Weighted clusters for the spin-1/2 XXZ model on the kagome lattice, Δ = 3

Spins 1/2 sit on the infinite kagome lattice (3.6.3.6). Its 2D cell has three sites (A1 to A3), and A2(0,1) is A2 shifted by (0,1) cells. Each cell's six bonds are equivalent, with J = 1: A1–A2, A1–A2(0,1), A1–A3, A1–A3(−1,1), A2–A3, A2–A3(−1,0).
H = Σ J (SˣᵢSˣⱼ + SʸᵢSʸⱼ + Δ SᶻᵢSᶻⱼ) counts each bond once, with Δ = 3 and ħ = 1. Bound the ground-state energy per site, e.

Bounds are rounded outwards (lower ones down, upper ones up). Gaps and percentages come from the printed numbers.

Let t be the mean of ⟨SˣSˣ + SʸSʸ⟩ over the bonds and z that of ⟨SᶻSᶻ⟩ over the bonds. Then e = 2t + 6z. One bond splits by its total Sᶻ, with levels −1.25, −0.25, 0.75. Term by term, e ≥ −2 × 1.25 = −2.5000.

Any state bounds e from above. These repeat a unit along the given cell vectors, perhaps with commuting or disjoint gates on top, so that interval arithmetic can evaluate them on the infinite lattice.
optimized unit | repeated by | e ≤
three unentangled spins | (1,0) (0,1) | −0.5416
three spins with 6 commuting gates exp(−iθSᶻSᶻ), one a bond, in local axes | (1,0) (0,1) | −0.6564
one 14-site and one 10-site cluster | (2,0) (2,−4) | −0.6911
two 12-site clusters joined by three 4-site and two 3-site gates | (2,−2) (1,3) | −0.7161

For Anderson's cluster bound, spread one cell's total couplings, 6 for t and 18 for z, over the matching terms in a cluster, to make an operator W. Averaged over its symmetry copies, ⟨W⟩ = 3e in the ground state, so e ≥ λ/3 for its lowest eigenvalue λ. The weights can be tuned, and other terms added with weights that cancel over equivalent places, since neither changes that average. These are six of 45 clusters tried with tuned weights, each the best trade-off of bound and simplicity in its size range, except II, picked as a weaker contrast:
I, a triangle: A1, A2, A3
II, a hexagon: A1, A3, A2(1,0), A1(1,0), A3(0,1), A2(0,1)
III, a triangle with four of its six neighbours: A1, A2, A3, A1(1,−1), A3(−1,1), A2(1,0), A2(0,1)
IV, a triangle with its six neighbours: A1, A2, A3, A1(0,−1), A2(1,0), A2(0,1), A3(−1,0), A1(1,−1), A3(−1,1)
V, a hexagon with its six neighbours: A1, A3, A2(1,0), A1(1,0), A3(0,1), A2(0,1), A2, A1(0,1), A3(1,0), A1(1,−1), A2(1,1), A3(−1,1)
VI, A1 with its four neighbours and eight further sites: A1, A2, A3, A2(0,1), A3(−1,1), A2(1,0), A3(−1,0), A3(0,1), A2(−1,1), A1(0,1), A1(0,−1), A1(1,−1), A1(−1,1)

The table has certified lower bounds on e, with the number of free weights in brackets. The gap is from a row's best bound to the best trial state's energy, relative to that energy's magnitude, 0.7161.
cluster | sites | bonds | equal weights | tuned weights | added pair terms | added four-site terms | gap | seconds
I | 3 | 3 | −0.8334 | none free | none free | not run | 16% | <0.1
II | 6 | 6 | −1.6985 | none free | none free | none free | 137% | 0.2
III | 7 | 9 | −0.8334 | −0.8070 (8) | −0.8025 (12) | −0.7995 (45) | 12% | 0.4
IV | 9 | 12 | −0.8334 | −0.7955 (4) | none free | −0.7927 (15) | 11% | 0.7
V | 12 | 18 | −0.8334 | −0.7924 (2) | −0.7866 (4) | −0.7834 (15) | 9.4% | 4
VI | 13 | 18 | −0.8334 | −0.7832 (8) | −0.7798 (28) | not run | 8.9% | 3
On VI, tuned weights close 43% of the gap from −0.8334 and added pair terms 2.9%. The 3 sites of I beat the 6 of II by 0.8651.

Number the sites of VI from 1 to 13. Each row's terms share its weight evenly.
for | terms | equal weight | mean in a ground state of that W | tuned weight
t | 1–2, 1–3, 1–4, 1–5 | 4/3 | −0.119 | 2.87
t | 2–3, 4–5 | 2/3 | −0.262 | 1.15
t | 2–7, 3–6, 4–8, 5–9 | 4/3 | −0.048 | 0.81
t | 2–11, 3–12, 4–10, 5–13 | 4/3 | −0.048 | 0.81
t | 6–12, 7–11, 8–10, 9–13 | 4/3 | −0.405 | 0.36
z | 1–2, 1–3, 1–4, 1–5 | 4 | −0.059 | 7.05
z | 2–3, 4–5 | 2 | −0.131 | 3.25
z | 2–7, 3–6, 4–8, 5–9 | 4 | −0.024 | 2.76
z | 2–11, 3–12, 4–10, 5–13 | 4 | −0.024 | 2.76
z | 6–12, 7–11, 8–10, 9–13 | 4 | −0.202 | 2.18
Equal weights let z be −0.202 on 6–12 but −0.024 on the equivalent 2–7. Tuning gives these two terms the weights 0.55 and 0.69, and both means become −0.081 in a mixture of the tuned W's lowest states. For total Sᶻ = 1/2, 3/2, 5/2, 7/2, 9/2, W's lowest levels are −2.3495, −2.3364, −2.3044, −1.6510, −0.8619, and no other sector goes below the least of them. With these rounded weights, interval Cholesky factorization proves W ≥ −2.3495, so e ≥ −0.7832.

The best lower bound is the table's entry for VI with added pair terms, whose certificate isn't printed. So −0.7798 ≤ e ≤ −0.7161, which is 0.1745 to 0.2382 below the unentangled state's −0.5416. Diagonalizing 12 sites with periods (2,−2) (1,1) gives an uncertified −0.7680.
uncertified mean | optimum of cluster VI | best trial state | difference × coefficient in e
t | −0.1467 | −0.1227 | 0.0480
z | −0.0810 | −0.0785 | 0.0150
The last column adds up to 0.0630, which differs from cluster VI's gap of 0.0637 owing to rounding.

Retuning cluster V, without added terms, at other values of Δ gives these bounds, beside its uncertified means:
Δ | e ≥ | t | z
0 | −0.3180 | −0.16 | −0.07
1 | −0.4718 | −0.16 | −0.08
2 | −0.6308 | −0.15 | −0.08
4 | −0.9555 | −0.15 | −0.08
5 | −1.1195 | −0.15 | −0.08
7 | −1.4493 | −0.15 | −0.08
Used as a trial state at another Δ, the original ground state has energy e + (2z)(Δ − 3), which can't be below that row's bound. Since e ≤ −0.7161, Δ = 7 gives z ≥ (−1.4493 + 0.7161)/8 ≥ −0.092 and Δ = 0 gives z ≤ (−0.3180 + 0.7161)/(−6) ≤ −0.066.